One biased qubit and one mode with transverse coupling

With Pauli matrices X, Y, Z and an untruncated oscillator a, in units of a's quantum,
H = 0.25X + 1.5Z + a†a + 0.6X(a + a†).
Bound the ground energy E from below, by sums of squares and by constraints on the ground state's moments.

Bounds are rounded outwards (lower ones down, upper ones up). Gaps and percentages come from the printed numbers, unless stated otherwise.

H is real. A Ritz state with up to 6 quanta gives E ≤ −1.62590791, which is S ≈ 0.105 below the uncoupled level at −1.521. Dropping the square A†A with A = 0.6X + a leaves −0.36 + 0.25X + 1.5Z, so E ≥ −1.8807, a gap of 2.4 S.

Any other squares A†A may be dropped too, if what remains acts on the qubit alone. Letting A combine a, a† and qubit operators of the same symmetry gives −1.6305, closing 98% of that gap. Further terms in A, the best pair first, with the runners-up in brackets:
Za and Za†: −1.62662, 99.7% closed (in their place, the pair with Xa would reach about −1.62948 and that with iYa −1.63048).

Pruned and rounded, such a certificate is H = R + Σ Qᵢⱼvᵢ†vⱼ, with Q positive semidefinite and given by its lower triangle:
v = (X, iY, Z, a, a†),
Q = [0.82; −0.75, 0.72; −0.11, 0.12, 0.03; 0.39, −0.21, 0.04, 0.93; 0.21, −0.21, −0.04, 0, 0.07].
Expanding reproduces H's terms with oscillators, here up to adjoints:
Xa: 0.39 + 0.21 = 0.6
a†a: 0.93 + 0.07 = 1
iYa: 0.21 − 0.21 = 0
Za: 0.04 − 0.04 = 0
What remains is R = −1.64 + 0.01X, whose lowest eigenvalue gives E ≥ −1.65. This short version closes 91% of the first gap.

Allowing every A that is linear in the oscillator is the same as minimizing ⟨H⟩ over moments of degree 2 with all ⟨A†A⟩ ≥ 0, and gives −1.62613. An eigenstate also has ⟨[H, O]⟩ = 0, which that optimum violates. Of the most violated cases, these four gain most, with shares from unrounded bounds:
[H, Xa] = −0.6 − Xa + 3iYa has the mean 0.0020. Imposed alone, it closes under 1% of what is left.
[H, Xa²] = −1.2a − 2Xa² + 3iYa² has the mean −0.0036. Imposed alone, it closes under 1% of what is left.
[H, iYa] = −0.6Z + 3Xa − iYa − 0.5Za − 1.2(Za² + Za†a) has the mean 0.0023. Imposed alone, it closes under 1% of what is left.
[H, Za] = −0.6iY − 0.5iYa − Za − 1.2i(Ya² + Ya†a) has the mean 0.0011. Imposed alone, it closes under 1% of what is left.
A ground state has ⟨O†[H, O]⟩ ≥ 0 as well, since O cannot lower its energy. One case limits the fourth moment:
O = a²: ⟨1.2Xa†²a + 2a†²a²⟩ ≤ 0.

In the table O runs over the products whose commutator fits the degree, and ⟨Oᵢ†[H, Oⱼ]⟩ is a positive matrix.
constraints | moments | lower bound | gap/S | time
degree 2: squares | 13 | −1.62613 | 0.0021 | 8 ms
and [H, O] | 13 | −1.62601 | 9.7e-4 | 10 ms
and O†[H, O] | 13 | −1.62601 | 9.7e-4 | 20 ms
degree 4: squares alone | 32 | −1.62613 | 0.0021 | 30 ms
and O†[H, O] for O = a² | 32 | −1.6259093 | 1.3e-5 | 20 ms
and [H, O] | 32 | −1.62590878 | 8.3e-6 | 20 ms
and O†[H, O] | 32 | −1.62590794 | 2.9e-7 | 40 ms
Squares of degree 4 alone gain nothing, as their quartic terms cannot cancel. The solver's residuals are bounded with the ground state's ‖aᵏψ‖ ≤ 0.6ᵏ, which follows from taking those powers for O. Maximizing ⟨H⟩ under the last row's constraints gives E ≤ −1.6259079 with no trial state.

With ⟨H⟩ held below the Ritz bound, the sixth row encloses these moments of the equal mixture of ground states:
moment | first row's optimum (uncertified) | proved
⟨X⟩ | −0.229 | [−0.2293, −0.2292]
⟨Z⟩ | −0.926 | [−0.9260, −0.9259]
⟨Xa⟩ | −0.193 | [−0.1923, −0.1922]
⟨a²⟩ | 0.116 | [0.1153, 0.1154]
⟨a†a⟩ | 0.052 | [0.0510, 0.0511]